Sum-rule bounds on the polarizability of HBN⁻

HBN⁻ is linear, in the order H–B–N along z. It has B–H = 1.20 Å and B–N = 1.26 Å. Ĥ is the Coulomb Hamiltonian of 8 electrons (6 more are frozen) in 8 orbitals: 4σ² 5σ² 1π⁴ of Hartree–Fock (RHF) in aug-cc-pVDZ, and the 4 virtual combinations spanning their coupled response to an electric field along z. Its rounded integrals define a finite-basis problem, not the continuum one. Energies are in Eh, with totals counted from E(RHF) = −79.688 Eh. The Fock levels are 4σ −0.381 (51% on H), 5σ −0.215 (89% on N), 1π −0.117 (62% on N), v₁ 0.357, v₂ 0.378 and v₃ 0.446. Percentages are uncertified weights of orbitals on atoms and, below, of vectors in excitations i → a of the RHF determinant (only the largest are listed).

ψ is the lowest of 492 ¹A₁ states (in C₂v). An excited state n, at ω above it, has strength s = |⟨n|Z|ψ⟩|², where Z sums the electrons' coordinates. Bound α_zz = 2Σs/ω in atomic units, from the sums m_k = Σsωᵏ, which are expectation values in ψ, and a sharp floor under ω. Bounds are rounded outwards. Widths are taken from the printed bounds; other table entries, intermediate steps and diagnostics use unrounded values.

Z takes ψ into 491 excited ¹A₁ states, as 59% 1π → v₁, 16% 5σ → v₂ and 13% 4σ → v₂. The lowest (96% 1π → v₁) has ω ≥ Δ = 0.224. Both ψ and Δ come from an untimed diagonalization, and are then verified. The sums are m₀ = 7.81225, m₁ = 2.74199, m₂ = 1.01827 and m₃ = 0.416825. Putting every ω at Δ gives Unsöld's α_zz ≤ 2m₀/Δ = 15.625/0.224 ≈ 69.8. The mean is a₁ = m₁/m₀ = 0.35099, so by convexity α_zz ≥ 15.625/0.35099 ≈ 44.5. With the variance b₁² = m₂/m₀ − a₁² ≈ 0.00715, the worst case is a 2×2 matrix with elements a₁, b₁ and a* that has one level at Δ. That needs a* = 0.224 + 0.00715/(0.35099 − 0.224) ≈ 0.2803, so α_zz ≤ 15.625/(0.35099 − 0.00715/0.2803) ≈ 48.1. From m₃ the true element is a₂ ≈ 0.7128, and 15.625/(0.35099 − 0.00715/0.7128) ≈ 45.82 is a lower bound again. In general the sums through m_2k fix k Lanczos steps, and α_zz = 2m₀/(a₁ − b₁²/(a₂ − b₂²/…)). As the derivatives of 1/ω alternate in sign, this is too low when cut off after a_k (Gauss), and too high when closed by the a* that puts a pole at Δ (Radau):
k | a_k | b_k | a* | α_zz ≥ | ≤ | width/middle
1 | 0.3510 | 0.08456 | 0.2803 | 44.5 | 48.1 | 7.8%
2 | 0.7128 | 0.3127 | 0.4501 | 45.82 | 46.43 | 1.3%
3 | 1.210 | 0.4849 | 0.5334 | 45.99 | 46.13 | 0.30%
4 | 1.637 | 0.6799 | 0.6429 | 46.025 | 46.054 | 0.063%
5 | 1.968 | 0.7221 | 0.6173 | 46.0309 | 46.0366 | 0.012%

The 5 steps take 1 ms. At k = 2, Gauss puts the rounded strengths 7.445 at 0.332 and 0.367 at 0.732, and Radau 1.032 at 0.224, 6.665 at 0.361 and 0.115 at 0.929. The uncertified spectrum's main lines are 5.71 at 0.320 (84% 1π → v₁), 1.02 at 0.328 (88% 5σ → v₂) and 0.940 at 0.500 (85% 4σ → v₂). Radau's pole at Δ gives 20% of its bound, but that level is dark. The upper side has 66% of the unrounded slack. The oscillator strengths sum to 2m₁ = 5.48, against 8 active electrons.

For comparison, coupled Hartree–Fock with all electrons and all of aug-cc-pVDZ gives α_zz = 43.8 (uncertified). At a frequency ν < 0.224, 2/ω becomes 1/(ω − ν) + 1/(ω + ν). At k = 5, the ν² coefficient of α_zz lies in [421.3, 422.6], and α_zz(ν) in:
ν | k = 1 | k = 2 | k = 5
0.067 | [46.1, 50.9] | [47.73, 48.66] | [48.006, 48.019]
0.13 | [51.5, 62.0] | [53.9, 56.7] | [54.511, 54.571]
0.2 | [65.9, 140.7] | [71.3, 99.1] | [73.2, 74.4]